Deep tunnelling of CD₃ in anisole

The CD₃ group of anisole (SMILES COc1ccccc1), with the dihedral C–C–O–C near 5°, turns about its C–O bond. In cm⁻¹, on 2π-periodic functions,

H = −2.72 d²/dφ² + V, V = 1299(1 − cos 3φ)/2 − 292(1 − cos 6φ)/2.

V was fitted to MP2/def2-TZVP energies along a relaxed scan, and F = 2.72 comes from the reduced moment of inertia; the rounded numbers define H.

The ground state, of energy E₀, has period 2π/3. The lowest level whose state gains a phase exp(2πi/3) over that angle lies higher by δ. Bound δ without subtracting two energies. All claims are about this model, not about experiment.

Bounds on E₀, δ and the integrals M and R are rounded outwards (lower ones down, upper ones up), but the tabulated q± and ψ± to the nearest. Ratios, percentages and bounds on δ come from the printed numbers.

Put θ = 3φ, let ψ be the ground state, and write M = ∫ψ² dθ and R = ∫ψ⁻² dθ over one period. Write the other state as fψ, with f(θ + 2π) = exp(2πi/3)f(θ). Then δ = min 24.48∫ψ²|f′|²/∫ψ²|f|². Over any period f changes by √3|f|, so by Cauchy–Schwarz 3|f|² ≤ R∫ψ²|f′|², and δ ≥ 73.44/(MR). Since 4·292 < 1299, V rises all the way from θ = 0 to π, and ψ falls. Now try f = 1 + (exp(2πi/3) − 1)t, with t(θ) = R⁻¹∫₀^θ ψ⁻². It has |f|² = 1 − 3t(1 − t), and ψ²t ≤ θ/R up to π, so ∫ψ²|f|² ≥ M − 3π²/R and δ ≤ 73.44/(MR − 3π²).

A rough E₀ is enough. With c = cos θ, exp(1.6c) has local energy 294.8312 − 610.332c + 354.6688c² ≥ 32.2, which is Barta's lower bound. The state cos^8(θ/2) has ⟨c⟩ = 8/9 and energy 24.48·8²/60 + 1299/18 − 292·17/(9·10) ≈ 26.11 + 72.17 − 55.16. So 32.2 ≤ E₀ ≤ 43.2.

Start at the barrier top with ψ = 1, ψ′ = 0, and follow ψ″ = qψ, q = (V − E₀)/24.48, into the well. By Sturm's comparison a larger q makes ψ larger. On 6 steps of 30°, use q₊ = (max V − 32.2)/24.48 or q₋ = (min V − 43.2)/24.48, with values of ψ± at each step's end:

θ | V | q₋ | q₊ | ψ₋ | ψ₊
180° to 150° | 1299.0 to 1139.0 | 44.76 | 51.75 | 16.6 | 21.6
150° to 120° | 1139.0 to 755.3 | 29.09 | 45.21 | 313 | 756
120° to 90° | 755.3 to 357.5 | 12.84 | 29.54 | 2550 | 14600
90° to 60° | 357.5 to 105.8 | 2.555 | 13.29 | 8910 | 122000
60° to 30° | 105.8 to 14.0 | −1.192 | 3.004 | 15700 | 443000
30° to 0° | 14.0 to 0.0 | −1.765 | −0.7428 | held | 836000

The first entries are cosh(6.690π/6) and cosh(7.194π/6). ψ₋ is held constant from the step on which it would turn down, since the true ψ keeps rising. Integrating exactly, M ≤ 2∫ψ₊² ≤ 5.44×10¹¹ and R ≤ 2∫ψ₋⁻² ≤ 0.299, which already proves δ ≥ 4.51×10⁻¹⁰ cm⁻¹. The table refines the steps, and its starred rows use 43.055 ≤ E₀ ≤ 43.056, from 13 plane waves and a Schur complement.

steps | M | R | δ | upper/lower | time
6 | [4.63×10⁸, 5.44×10¹¹] | [0.278, 0.299] | [4.51×10⁻¹⁰, 5.71×10⁻⁷] | 1300 | 1 ms
20 | [5.47×10⁹, 5.72×10¹⁰] | [0.2782, 0.2817] | [4.55×10⁻⁹, 4.83×10⁻⁸] | 11 | 2 ms
100 | [1.22×10¹⁰, 2.60×10¹⁰] | [0.2785, 0.2801] | [1.00×10⁻⁸, 2.17×10⁻⁸] | 2.2 | 8 ms
500 | [1.44×10¹⁰, 2.22×10¹⁰] | [0.2786, 0.2800] | [1.18×10⁻⁸, 1.84×10⁻⁸] | 1.56 | 40 ms
2500 | [1.49×10¹⁰, 2.15×10¹⁰] | [0.2786, 0.2800] | [1.21×10⁻⁸, 1.77×10⁻⁸] | 1.46 | 200 ms
2500* | [1.498×10¹⁰, 1.524×10¹⁰] | [0.279893, 0.279907] | [1.721×10⁻⁸, 1.752×10⁻⁸] | 1.018 | 200 ms
20000* | [1.5092×10¹⁰, 1.5124×10¹⁰] | [0.2798991, 0.2799008] | [1.7348×10⁻⁸, 1.7386×10⁻⁸] | 1.0022 | 1.5 s

At 2500 steps the rough E₀ accounts for 95% of ln(upper/lower). In the end E₀ is known to 0.001 cm⁻¹ and δ to 3.8×10⁻¹¹, or 0.22% of itself; subtraction would need both levels to 13 digits (uncertified, it gives 1.7367×10⁻⁸). Half a tunnelling period of the CD₃ group in anisole is about 0.00096 s. Mathieu's deep-well formula 146.88·√(2/π)·s^(3/4)·exp(−4√s), with s = 1299/24.48 ≈ 53.0637 and the term −292(1 − cos 6φ)/2 ignored, gives 5.11×10⁻¹⁰, or 0.0295 times the lower bound.

Gaps and ratios use the printed bounds unless stated. Intermediate decimals and uncertified values are each rounded from full precision. The final bounds are the row with 20000 steps, and the worked staircase is the first row.